Electron capture from hydrogen (n = 1) into K¹⁸⁺ (n = 12)

An electron in ℝ³ has H = −½Δ − 19/r_A − 1/r_B in atomic units, with A and B fixed R apart. In ξ = (r_A+r_B)/R and η = (r_B−r_A)/R, the level 12oσ of KH¹⁹⁺ has axial angular momentum m = 0, no node in ξ and 11 nodes in η, and 13qσ has one more in η (the names are those of the united atom). How close do their energies E come for 18 ≤ R ≤ 28?

Bounds are rounded outwards (lower ones down, upper ones up). Percentages and the tables' bounds on the gap come from the printed numbers.

A's n = 12 parabolic state with n₁ = 0, n₂ = 11 has E ≈ −1.253 − 1/R − 198/(19R²) − 116.3/R³, and B's n = 1 state with n₂ = 0 has E ≈ −1/2 − 19/R. To order 1/R these uncertified curves meet at 18/(217/288) = 23.9, and with all their terms at 23.0. Their combinations have 11 + 0 = 11 or 12 nodes in η.

With E = −2p²/R², 2r_Ar_B(H−E) is the sum of X = −∂(ξ²−1)∂ + p²(ξ²−1) − 20Rξ on ξ > 1 and Y = −∂(1−η²)∂ + p²(1−η²) − 18Rη on |η| < 1. Both levels use X's lowest eigenvalue α, with Y's twelfth or 13th β. Those never coincide, so 12oσ and 13qσ can't cross. As α + β grows with p and vanishes at a level, the level is above a trial energy exactly when α + β > 0 there. On Laguerre and Legendre series, X and Y are diagonal plus a sum of squares. Dropping the squares beyond a cut gives exact floors under α and β, and zeroing the coefficients beyond it gives ceilings.
At R = 22.75 and p = 18.61, 12oσ has α ≤ −431.4 and β ≤ 431.3, so α + β ≤ −0.1, and 13qσ has α ≥ −431.41 and β ≥ 431.49, so α + β ≥ 0.08. In Y, 346.3(1−η²) − 409.5η crests at η = −0.59 with the value 467.4, 36.2 above 12oσ's β ≈ 431.2, so the electron has to tunnel from B to A.

At 22.75, cuts at N Laguerre and L Legendre terms give:
N | L | 12oσ | 13qσ | apart by at least | time
2 | 23 | [−3.45, −1.31] | [−3.40, −1.15] | overlap | 10 ms
3 | 26 | [−2.29, −1.33] | [−1.86, −1.25] | overlap | 10 ms
3 | 29 | [−1.377, −1.338] | [−1.349, −1.317] | overlap | 20 ms
3 | 32 | [−1.350, −1.339] | [−1.346, −1.336] | overlap | 20 ms
4 | 35 | [−1.34009, −1.33997] | [−1.33734, −1.33723] | 0.00263 | 20 ms
5 | 38 | [−1.34000, −1.33999] | [−1.33725, −1.33724] | 0.00274 | 20 ms

From 18 to 28 the two trade places. The last column has each one's probability (uncertified) of being on B's side of the crest in Y's potential.
R | 12oσ | 13qσ | gap ≤ | on B
18 | [−1.57, −1.56] | [−1.40, −1.39] | 0.18 | 0.94, 0.06
22.5 | [−1.3483, −1.3482] | [−1.3404, −1.3403] | 0.0080 | 0.95, 0.05
22.65 | [−1.3429, −1.3428] | [−1.3389, −1.3388] | 0.0041 | 0.84, 0.16
22.75 | [−1.339992, −1.339991] | [−1.337245, −1.337244] | 0.00275 | 0.45, 0.55
22.85 | [−1.3385, −1.3384] | [−1.3344, −1.3343] | 0.0042 | 0.11, 0.89
23 | [−1.3371, −1.3370] | [−1.3291, −1.3290] | 0.0081 | 0.02, 0.98
28 | [−1.32, −1.31] | [−1.18, −1.17] | 0.15 | <0.01, >0.99

A table says nothing between its rows, but the product RE falls as R grows, by the virial theorem. So on a stretch [x, y] the gap is at least (y × 13qσ's floor at y − x × 12oσ's ceiling at x)/y. For instance,
on [25.6, 28], (25.6×1.32 − 28×1.18)/28 ≥ 0.0268;
on [24.4, 25.6], (24.4×1.327 − 25.6×1.245)/25.6 ≥ 0.0197;
on [23.66, 24.4], (23.66×1.332 − 24.4×1.282)/24.4 ≥ 0.00960;
on [22.752, 22.779], (22.752×1.3399 − 22.779×1.3366)/22.779 ≥ 0.00171;
on [22.726, 22.752], (22.726×1.3405 − 22.752×1.3372)/22.752 ≥ 0.00176;
on [22.695, 22.726], (22.695×1.3414 − 22.726×1.3378)/22.726 ≥ 0.00177;
on [20.3, 21.51], (20.3×1.441 − 21.51×1.35)/21.51 ≥ 0.00993;
on [18, 20.3], (18×1.563 − 20.3×1.363)/20.3 ≥ 0.0229.
19 stretches prove a gap of at least 0.00150, 33 stretches (0.9 s) prove 0.00250, and 65 stretches (1.7 s) prove 0.00270. So the least gap is in [0.00270, 0.00275], which fixes it to 1.9%; its top end is 0.55% of hydrogen's n = 1 binding energy.

The slopes of the two series differ by 18/R² − 20.8/R³ − 349/R⁴ = 0.0316 at R = 22.8. With that, Landau–Zener theory (no bound) gives even odds of capture in one passage at the radial speed π(0.00275)²/(2 ln 2 × 0.0316) = 0.00054.